Cutting a C₂₀H₁₄ hydrocarbon with four hexagons into fragments: lower bounds in the Hubbard model

The molecule is C₂₀H₁₄, with the SMILES C=C1C=CC2=CC=C3C=C4C(=C)C=CC=C4C=C3C2=C1. Its 20 carbons, numbered in that order, have one π orbital each, and the 23 bonds are 1–2–…–12, 13–14–…–20, 2–20, 5–19, 8–18, 10–16 and 11–13. The Hamiltonian is H = −t Σ hᵢⱼ + U Σ nᵢ↑nᵢ↓, where hᵢⱼ = Σσ (c†ᵢσ cⱼσ + h.c.) hops along a bond. Here t = 1 and U = 8, so energies are in units of t.

We bound E₀, the lowest energy of this finite lattice model with 20 π electrons, using interacting pieces of at most six atoms.

Bounds are rounded outwards (lower ones down, upper ones up). Gaps and percentages come from the printed numbers.

From above, the best determinant found, which breaks spin symmetry with |n↑ − n↓| up to 0.97, gives −5.621 and a matrix-product state of bond dimension 300 gives E₀ ≤ −7.158, with a hopping energy of −13.6. For a lower bound, put xᵢ = nᵢ − 1 and qᵢ = xᵢ²/2. Since Σxᵢ = 0, the on-site terms equal 8Σqᵢ. If H is cut into pieces, E₀ is at least the sum of their lowest eigenvalues, each taken over all electron numbers N and spins S (Anderson's bound).

Start with the stars (an atom and its neighbours). A piece that lies inside a larger one is dropped. Each term is shared equally among those of the 18 pieces that contain it. Like pieces share a row.

piece | how many | N, S | energy ≥
−h₁₂ − (1/2)(h₂₃ + h₂,₂₀) + 8q₁ + (8/3)(q₂ + q₃ + q₂₀) | 1 | 4, 1 | −0.9052
−(1/2)(h₂₃ + h₃₄) + (8/3)(q₂ + q₃ + q₄) | 3 | 3, 1/2 | −0.4988
−(1/2)(h₂,₂₀ + h₁₉,₂₀) + (8/3)(q₂ + q₂₀) + 2q₁₉ | 5 | 3, 1/2 | −0.5282
−(1/2)(h₄₅ + h₅₆ + h₅,₁₉) + (8/3)(q₄ + q₆) + 2(q₅ + q₁₉) | 4 | 4, 1 | −0.7546
−(1/2)(h₅,₁₉ + h₁₈,₁₉ + h₁₉,₂₀) + 2(q₅ + q₁₈ + q₁₉) + (8/3)q₂₀ | 2 | 4, 1 | −0.7844
−(1/2)(h₈₉ + h₉,₁₀) + 2(q₈ + q₁₀) + (8/3)q₉ | 2 | 3, 1/2 | −0.5567
−(1/2)(h₁₀,₁₁ + h₁₁,₁₃) − h₁₁,₁₂ + 2q₁₀ + (8/3)(q₁₁ + q₁₃) + 8q₁₂ | 1 | 4, 1 | −0.9238

So E₀ ≥ −0.9052 − 3×0.4988 − 5×0.5282 − 4×0.7546 − 2×0.7844 − 2×0.5567 − 0.9238 = −11.6670. The pieces' ground states disagree: ⟨h₂₃⟩ is 0.59 in {1, 2, 3, 20} but 0.89 in {2, 3, 4} (the trial state has 0.50), and ⟨q₁₀⟩ is 0.032 in {10, 11, 12, 13} but 0.109 in {9, 10, 11, 16} (the trial state has 0.049). Moving a little of a term to the piece where it contributes the higher energy raises the sum.

The next table tunes the shares, then adds a free-electron piece that spans the whole graph (its minimum is −Σ|one-electron levels|), and then lets overlapping pieces trade terms Sᵢ·Sⱼ, xᵢxⱼ and longer hops that cancel in the sum. A linking piece is a bond that those rings miss, with its neighbours if that makes at most six.

pieces | how many | atoms in each | equal | tuned | free piece | trades | gap/hopping energy | seconds
bonds | 23 | 2 | −21.24 | −20.96 | −18.81 | −18.81 | 86% | 6.6
stars | 18 | 3–4 | −11.67 | −9.06 | −9.06 | −8.97 | 13% | 11
connected triples | 34 | 3 | −13.26 | −11.16 | −11.16 | −11.07 | 29% | 18
hexagons with linking pieces | 6 | 4–6 | −10.11 | −9.42 | −9.42 | −9.30 | 16% | 22
connected sets of four | 56 | 4 | −12.66 | −8.81 | −8.81 | −8.46 | 9.6% | 150
bonds with all their neighbours | 21 | 4–6 | −11.00 | −8.26 | −8.26 | −8.03 | 6.4% | 72

For the bonds with all their neighbours, the three steps remove 71%, 0% and 6% of the equal shares' gap. The stars end above the hexagons with linking pieces, although the latter have up to six atoms.

Here is a whole certificate on the stars, with the shares from the column “tuned” rounded. A piece's slack is its mean in the trial state less its bound.

piece | copies | N, S | energy ≥ | slack
−h₁₂ − 0.6h₂₃ − 0.7h₂,₂₀ + 8(q₁ + q₂) − 0.1q₃ + 1.5q₂₀ | 1 | 4, 1 | −0.841 | 0.095
−0.4h₂₃ − 0.5h₃₄ − 0.1q₂ + 6.8q₃ + 1.2q₄ | 1 | 2, 0 or 4, 0 | −0.354 | 0.078
−0.3(h₂,₂₀ + h₁₉,₂₀) + 0.1q₂ + 0.3q₁₉ + 4.3q₂₀ | 1 | 3, 1/2 | −0.256 | 0.074
−0.5h₃₄ − 0.4h₄₅ + 1.3q₃ + 5.6q₄ − 0.1q₅ | 1 | 2, 0 or 4, 0 | −0.399 | 0.074
−0.6(h₄₅ + h₅₆) − 0.5h₅,₁₉ + 1.2q₄ + 8q₅ + q₆ − 0.1q₁₉ | 1 | 4, 1 | −0.643 | 0.168
−0.4h₅₆ − 0.5h₆₇ − 0.1q₅ + 5.9q₆ + 1.3q₇ | 1 | 2, 0 or 4, 0 | −0.385 | 0.081
−0.5(h₅,₁₉ + h₁₈,₁₉) − 0.7h₁₉,₂₀ + 0.2q₅ + 7.6q₁₉ + 2.2q₂₀ | 1 | 4, 1 | −0.665 | 0.156
−0.5h₆₇ − 0.4h₇₈ + 1.1q₆ + 5.8q₇ − 0.1q₈ | 1 | 2, 0 or 4, 0 | −0.401 | 0.089
−0.6h₇₈ − 0.7h₈₉ − 0.5h₈,₁₈ + 0.9q₇ + 8.3q₈ + 1.8q₉ − 0.1q₁₈ | 1 | 4, 1 | −0.676 | 0.167
−0.3(h₈₉ + h₉,₁₀) − 0.1q₈ + 4.3q₉ + 0.5q₁₀ | 1 | 2, 0 or 4, 0 | −0.260 | 0.071
−0.5(h₈,₁₈ + h₁₈,₁₉) − 0.7h₁₇,₁₈ − 0.1q₈ + 2q₁₇ + 7.7q₁₈ + 0.2q₁₉ | 1 | 3, 1/2 or 5, 1/2 | −0.679 | 0.169
−0.7h₉,₁₀ − 0.5(h₁₀,₁₁ + h₁₀,₁₆) + 1.9q₉ + 7.7q₁₀ + 0.2q₁₁ − 0.1q₁₆ | 1 | 3, 1/2 or 5, 1/2 | −0.683 | 0.172
−0.5h₁₀,₁₁ − h₁₁,₁₂ − 0.6h₁₁,₁₃ − 0.1q₁₀ + 7.9q₁₁ + 8q₁₂ + 0.9q₁₃ | 1 | 3, 1/2 or 5, 1/2 | −0.739 | 0.070
−0.5h₁₀,₁₆ − 0.6h₁₅,₁₆ − 0.7h₁₆,₁₇ − 0.1q₁₀ + 1.2q₁₅ + 8.3q₁₆ + 1.9q₁₇ | 1 | 4, 1 | −0.658 | 0.158
−0.4(h₁₁,₁₃ + h₁₃,₁₄) − 0.1q₁₁ + 6q₁₃ + 0.8q₁₄ | 1 | 3, 1/2 | −0.321 | 0.081
−0.6(h₁₃,₁₄ + h₁₄,₁₅) + 1.1q₁₃ + 6.4q₁₄ + 0.8q₁₅ | 1 | 3, 1/2 | −0.573 | 0.110
−0.4(h₁₄,₁₅ + h₁₅,₁₆) + 0.8q₁₄ + 6q₁₅ − 0.1q₁₆ | 1 | 3, 1/2 | −0.321 | 0.080
−0.3(h₁₆,₁₇ + h₁₇,₁₈) − 0.1q₁₆ + 4.1q₁₇ + 0.4q₁₈ | 1 | 2, 0 or 4, 0 | −0.277 | 0.078

So E₀ ≥ −0.841 − 0.354 − 0.256 − 0.399 − 0.643 − 0.385 − 0.665 − 0.401 − 0.676 − 0.260 − 0.679 − 0.683 − 0.739 − 0.658 − 0.321 − 0.573 − 0.321 − 0.277 = −9.131. The slacks add up to 1.971, which is this certificate's gap up to rounding, and 9% of that lies in the piece on {9, 10, 11, 16}. The best entry in the table of all the cuts gives −8.03 ≤ E₀ ≤ −7.158.